A Delsarte–Yudin test of the axes through a Reed–Solomon code of length 2 and dimension 2 over GF(5) as a ground state of 1/(r² + 1) on ℝP⁷

N = 25 undirected axes in ℝ⁸ act as classical particles. Two at an angle θ have the distance r = sin θ. The energy E sums 1/(r² + 1) over all 300 pairs, and E₀ is its minimum. The candidate is the axes through the values of all polynomials of degree below 2 over GF(5) at 2 fixed points, with each symbol replaced by a vertex of a regular simplex in ℝ⁴ centred at 0 and the whole vector normalized.

Bounds are rounded outwards (lower ones down, upper ones up). Unlike other decimals, differences from a bound (also as percentages) use its printed value.

Words that differ in w places have the inner product 1 − (5/8)w. Any 2 symbols determine a word, so inclusion–exclusion counts its partners as 8 at w = 1, 16 at w = 2. For axes these inner products are squared.

With t = cos²θ, a pair has f(t) = 1/(2 − t). The zonal polynomials of ℝP⁷ are P₁ = (8t − 1)/7, P₂ = (40t² − 20t + 1)/21, P₃ = (896t³ − 840t² + 180t − 5)/231, … Decimals are calculated from unrounded values, and then rounded.
t | partners n | f | P₁ | P₂ | P₃
1/16 | 16 | 16/31 | −1/14 | −1/224 | 17/1232
9/64 | 8 | 64/119 | 1/56 | −523/10752 | 1153/43008
So E/N = ½ Σ n f = 23168/3689. The candidate's structure factors S_k = 1 + Σ n P_k are S₁ = 0, S₂ = 725/1344, S₃ = 12125/8448, so it's a 1-design. Any configuration's S_k are sums of squares, and for h = Σ c_k P_k,
2E/N = 25c₀ − h(1) + Σ n (f − h) + Σ_(k≥1) c_k S_k.
A bound needs h ≤ f and c₁, c₂, … ≥ 0.

Interpolating f at its own 1/16, 1/16, 9/64, 9/64 gives Newton coefficients 16/31, 256/961, 16384/114359, 0.07705177, and h = 0.537073 + (232672/800513) P₁ + 0.1023946 P₂ + 0.01986491 P₃. It proves E₀/N ≥ 6.23841, and misses the candidate by (c₂S₂ + c₃S₃)/2 ≈ 0.0419.

With S₁ = 0 the 24 partners have the mean t = 17/192, so Jensen's inequality suggests a tangent nearby. At t = 1/11, f = 11/21 and f′ = 121/441, so the tangent is h = 209/392 + (121/504) P₁. The slack f − h = (121/441)(t − 1/11)²/(2 − t) is nonnegative on [0, 1). Hence E₀/N ≥ (25c₀ − h(1))/2 = (25 × 209/392 − 341/441)/2, and
6.27791 ≤ E₀/N ≤ 6.28030.

These bounds differ by 0.00239, which is 1.4% of the 0.167 saved over random positions. Of the slack, 38.5% comes from t = 1/16 and 61.5% from t = 9/64. The candidate is not a ground state: numerical descent reaches a verified E/N ≤ 6.27959, which is below the candidate's E/N by 0.000703, or 29% of the gap. So 6.27791 ≤ E₀/N ≤ 6.27959.